Lowest energy at 3/2 flux quanta per cell in a rectangular lattice with plane group p2mm

A spinless charge in the infinite plane has H = (−i∇ − A)² + V, with

V = −0.2 C₁ − 0.2 C₂ + 0.1 C₃
C₁ = cos y
C₂ = cos x
C₃ = cos x cos y

The coordinates are the phases bᵢ·r of the cell's reciprocal basis, so ∇² = ∂x² + 0.75∂y², with energies in units of ħ²b₁²/2m. Reciprocal vectors G = (h, j) have integer entries, and |G|² = h² + 0.75j². Lengths are in units of 1/b₁. The field B = curl A is uniform, and B times the cell's area is 2π × 3/2. Bound the bottom E₀ of the spectrum.

Bounds are rounded outwards (lower ones down, upper ones up) unless marked ≈, and the factors exp(−X/2) and √(1 − exp(−X)) below are rounded up. Percentages come from the printed numbers.

The cell's area is 4π²/√0.75, so B ≈ 0.2067483, and without V the Landau levels are (2n + 1)B. Term by term V ≥ −(0.2×1 + 0.2×1 + 0.1×1) = −0.5, and subdividing the cell proves V ≥ v = −0.301. Hence E₀ ≥ B + v ≥ −0.095. By the diamagnetic inequality, E₀ is also at least its value with no field, which plane waves put above −0.043. To mix the two, let K = (−i∇ − A)² ≥ B and write H = 0.7K + (0.3K + V). The bracket is at least the bottom of −0.3∇² + V, which plane waves put above −0.104. So E₀ ≥ 0.7B − 0.104 ≥ 0.040, better than either.

Let P project on the lowest Landau level. It turns a wave exp(iG·r) into exp(−X/2) times a unitary, with X = |G|²/2B. These are the waves of V and V²:

wave | G² | sum of coefficients' sizes ≤ | X | exp(−X/2) ≤
C₁ | 0.75 | 1 | 1.814 | 0.404
C₂ | 1 | 1 | 2.42 | 0.299
C₃ | 1.75 | 1 | 4.23 | 0.121
C₄ = cos 2y | 3 | 1 | 7.26 | 0.027
C₅ = cos 2x | 4 | 1 | 9.67 | 0.008
C₆ = cos x cos 2y | 4 | 1 | 9.67 | 0.008
C₇ = cos 2x cos y | 4.75 | 1 | 11.5 | 0.004
C₈ = cos 2x cos 2y | 7 | 1 | 16.9 | 0.001

So ‖PVP‖ ≤ 0.2×0.404 + 0.2×0.299 + 0.1×0.121 = 0.1527. Each wave leaks out of the level with amplitude √(1 − exp(−X)), so the squared coupling to higher levels is at most (0.2×0.915 + 0.2×0.955 + 0.1×0.993)² ≤ 0.2241. It's also at most ‖PV²P‖, and
V² = 0.0425 − 0.02 C₁ − 0.02 C₂ + 0.08 C₃ + 0.0225 C₄ + 0.0225 C₅ − 0.02 C₆ − 0.02 C₇ + 0.0025 C₈
makes that at most 0.0425 + 0.02×0.404 + 0.02×0.299 + 0.08×0.121 + 0.0225×0.027 + 0.0225×0.008 + 0.02×0.008 + 0.02×0.004 + 0.0025×0.001 ≤ 0.0673. The two blocks of H are at least B − 0.1527 ≥ 0.0540 and 3B + v ≥ 0.3192. The 2×2 matrix with that diagonal and squared coupling 0.0673 gives E₀ ≥ −0.105, which is no improvement. From above, the level's Gaussian state damps each wave by exp(−X). Centred at (0, 0)π, where C₁ ≈ 1.00, C₂ ≈ 1.00 and C₃ ≈ 1.00, it gives E₀ ≤ 0.158.

The unitaries for (1, 0) and (0, 1) commute up to exp(±2πi × 2/3), so they reduce to 3×3 clock and shift matrices, times phases exp(iθ₁) and exp(iθ₂). Now let P keep N levels. At each θ, Ritz's method gives an upper bound. Any E < (2N + 1)B + v is a lower one if no eigenvalue falls below it on subtracting [PV²P − (PVP)²]/[(2N + 1)B + v − E] (Schur). The best state's energy is stationary in θ, so a grid of half-spacing δ misses it by at most ½Σ|V(G)|(|h| + |j|)²δ² ≈ 0.400δ², an allowance that the lower bounds include.

N | (2N + 1)B + v | E₀ ≥ | E₀ ≤ | width/(B − E₀) | allowance for θ | time
1 | 0.32 | 0.028 | 0.108 | 68% | 0.0014 | 0.1 s
2 | 0.73 | 0.074 | 0.108 | 29% | 0.00015 | 0.2 s
4 | 1.56 | 0.0880 | 0.0938 | 5.0% | 0.00015 | 0.2 s
8 | 3.21 | 0.08972 | 0.08989 | 0.15% | 1.7×10⁻⁵ | 0.4 s
20 | 8.18 | 0.089741 | 0.089759 | 0.015% | 1.7×10⁻⁵ | 1.3 s

So 0.089741 ≤ E₀ ≤ 0.089759, and the lattice lowers the energy by between 0.116989 and 0.117008. The lowest level's upper bound alone finds 84% of the proved 0.116989. At other fields:

flux quanta | B | E₀ | B − E₀
0 | 0 | [−0.043, −0.042] | [0.042, 0.043]
1 | 0.1378 | [0.032, 0.033] | [0.104, 0.106]
3/2 | 0.2067483 | [0.089741, 0.089759] | [0.116989, 0.117008]
4 | 0.5513 | [0.369, 0.370] | [0.181, 0.183]